Inner projections for two electrons on a 4-sphere

Two electrons on the surface of a 4-sphere in ℝ⁵ have H = −½(∇₁² + ∇₂²) + V, with V = 2/r along the chord r, for unit radius. For a radius of 2 bohr the energy is E/4 hartree. E is the lowest level of symmetry ¹D°, whose states are functions of r times (x₁y₂ − x₂y₁)(z₁ − z₂) + (x₁z₂ − x₂z₁)(y₁ − y₂).

Bounds are rounded outwards (lower ones down, upper ones up). Gaps come from the printed numbers.

Write the state as f(r) times the free state with orbital momenta 1 and 2. On f, H = 7 + K + V, and means ⟨…⟩ have the weight r⁷(4 − r²)² on [0, 2]. Here Krᵏ = ¼k(k + 12) rᵏ − k(k + 6) rᵏ⁻², so Kr = −7/r + (13/4)r and Kr² = −16 + 7r². Its levels are 0, 7, 16, … ⟨Krᵏ⟩ = 0 and ⟨r⟩ = 640/429 give ⟨r⁻¹⟩ = 160/231, ⟨r²⟩ = 16/7, ⟨r³⟩ = 512/143, ⟨r⁴⟩ = 40/7 and ⟨r⁵⟩ = 2048/221.

Schwarz's inequality gives V ≥ |g⟩⟨g|/⟨g²/V⟩ for any g. Choosing g = (K − ε)f makes this weaker repulsion solvable: it lifts as many of K's levels above ε as the quadratic form G = ⟨fg⟩ + ⟨g²/V⟩ has negative directions. Try f = 1 + (2/7)r, with Kf = −2/r + (13/14)r and 1/V = r/2:
⟨f²⟩ = ⟨1 + (4/7)r + (4/49)r²⟩ = 1 + 2560/3003 + 64/343 = 300043/147147
⟨f Kf⟩ = ⟨−2/r − 4/7 + (13/14)r + (13/49)r²⟩ = −320/231 − 4/7 + 320/231 + 208/343 = 12/343
⟨rf²⟩ = ⟨r + (4/7)r² + (4/49)r³⟩ = 640/429 + 64/49 + 2048/7007 = 9280/3003
⟨rf Kf⟩ = ⟨−2 − (4/7)r + (13/14)r² + (13/49)r³⟩ = −2 − 2560/3003 + 104/49 + 512/539 = 4622/21021
⟨r(Kf)²⟩ = ⟨4/r − (26/7)r + (169/196)r³⟩ = 640/231 − 1280/231 + 1664/539 = 512/1617.
So G ≈ 0.19330 − 2.2589ε + 1.5451ε², negative from 0.091 to 1.371. Hence E − 7 ≥ 1.370. This f has the exact cusp, so (K + V)f = 4/7 + (13/14)r, with mean 1.37646 and variance 0.00847. Temple's bound with the free level 7 is 1.374.

At ε = 1.375, one level must be lifted:
f = 1 + 0.25r − 0.019r²
g = −1.75/r − 1.071 + 0.46875r − 0.106875r²
⟨fg⟩ ≈ ⟨−1.75/r − 1.5085 + 0.23425r + 0.0306615r² − 0.035625r³ + 0.00203063r⁴⟩ ≈ −2.41702
⟨g²/V⟩ ≈ ⟨1.53125/r + 1.87425 − 0.246792r − 0.315r² + 0.224326r³ − 0.0500977r⁴ + 0.00571113r⁵⟩ ≈ 2.41652.
G ≈ −0.00050 < 0, so E − 7 ≥ 1.375. Bazley's projection on 1, 2, 4, 8 and 16 of K's eigenfunctions gives 1.340, 1.3714, 1.37505, 1.3752829 and 1.37529024.

Building f from the first n of 1, r, r², …, with Rayleigh–Ritz in the same, encloses E − 7. Gaps are relative to V's shift of this level, about 1.38.
n | lower | upper | gap | time
2 | 1.37509 | 1.37532 | 0.017% | 8 ms
3 | 1.3752877 | 1.3752906 | 0.00021% | 10 ms
4 | 1.375290337 | 1.375290391 | 3.9×10⁻⁶% | 10 ms
So 8.375290337 ≤ E ≤ 8.375290391.